The ground-state spin of Fe₈ as a singly bridged double cubane

All 8 sites are Fe³⁺ (s = 5/2). H = Σ J Sᵢ·Sⱼ over 13 bonds (model values, cm⁻¹):
J = 30 on 4–5
J = 20 on 1–2, 1–3, 1–4, 2–3, 2–4, 3–4, 5–6, 5–7, 5–8, 6–7, 6–8, 7–8
Without diagonalizing, which total spin from 0 to 20 has the least energy E(S)? M is the total Sᶻ.

Bounds are rounded outwards (lower ones down, upper ones up) unless marked “about”. Differences and the percentage come from the printed bounds.

Lieb–Mattis fails on the loop 1–2–3–1, with its 3 antiferromagnetic bonds. A best collinear state turns 2, 3, 5, 6 down and frustrates 1–4, 2–3, 5–6, 7–8, for an energy −1687.5 + 2×500 = −687.5 and |M| = 0.

S(A) sums the spins on the sites A, and a ⊗ b → c gives the sizes of two spins and of their sum. In a coupled state Sᵢ acts as gᵢS(A) (projection theorem), with g = 1 at first. Joining A to B adds the energy K times the product S(A)·S(B), where K = Σ J gᵢgⱼ over the bonds between them:
  Align S(2,5) to 5: g = 1/2.
  Align S(4,8) to 5: g = 1/2.
  S₁ with S₃, 5/2 ⊗ 5/2 → 0: product (0 − 8.75 − 8.75)/2 = −8.75, K = 20, energy −175.
  S₆ with S₇, 5/2 ⊗ 5/2 → 0: product (0 − 8.75 − 8.75)/2 = −8.75, K = 20, energy −175.
  S(2,5) with S(4,8), 5 ⊗ 5 → 0: product (0 − 30 − 30)/2 = −30, K = 2×20×(1/2)×(1/2) + 30×(1/2)×(1/2) = 17.5, energy −525.
So min E ≤ −2×175 − 525 = −875, with S = 0. A matrix-product state certifies E(0) ≤ −876.09. Any sector with a lower bound above that is out.

Split H − 40M into solvable pieces, whose minima add up to a lower bound. M′ is a piece's own M:
  30 S₄·S₅ is least at 5/2 ⊗ 5/2 → 0: 30×(−8.75) = −262.5
  10 S(1,2,3,4)² − 40M′ is least at spin 1: 10×2 − 40×1 = −20; likewise S(5,6,7,8)²
The pieces' fields total 40 on every site. Subtract the squares' s(s+1) terms, 700. The sum is −262.5 − 2×20 − 700 = −1002.5, so at M = S, E(S) ≥ −1002.5 + 40S. That reaches −876.09 at S ≈ 3.16, and excludes S ≥ 4.

A moment bound minimizes ⟨H⟩ requiring only ⟨O†O⟩ ≥ 0 for spin polynomials O of a given degree (at degree 3, scalars and vectors on connected sites), and that S² acts as S(S+1) in the moments used. Optimality adds two facts about a sector's lowest state: ⟨[H, Sᵢ·Sⱼ×Sₖ]⟩ = 0, and ⟨[O, [H, O]]⟩ ≥ 0 for O = Σ c Sᵢ·Sⱼ. Certified bounds on E(S) (costs are for S = 0), with a dash where one wasn't run:
S | multiplets | degree 1 (5 moments, <0.1 s) ≥ | degree 2 (37, <0.1 s) ≥ | + optimality (37, <0.1 s) ≥ | + degree 3 (111, 0.3 s) ≥ | trial ≤
0 | 2666 | −962.51 | −879.85 | −879.85 | −879.74 | −876.09
1 | 7700 | −952.51 | −869.88 | −869.84 | −869.29 | −868.82
2 | 11,900 | −932.51 | −849.95 | – | – | –
3 | 14,875 | −902.51 | −819.77 | – | – | –
The spins not listed are already excluded.

Degree 1 removes none; degree 2 removes S = 1, 2 and 3. E(0) is enclosed to 3.65 cm⁻¹ (0.42% of 876.09). So the ground state has S = 0, as the collinear state suggests. The lowest level of another spin lies between −869.29 + 876.09 = 6.8 and −868.82 + 879.74 = 10.92 cm⁻¹ higher. In H − hM, no higher spin crosses before h = 6.8 cm⁻¹, about 7.3 T at g = 2 (0.9337 cm⁻¹ per tesla).

Uncertified, symmetrized ⟨Sᵢ·Sⱼ⟩ at S = 0 in the last relaxation (trial state in brackets), for one bond of each symmetry class: −3.31 (−2.92) on 1–2, −2.18 (−2.57) on 1–4, −7.40 (−7.26) on 4–5.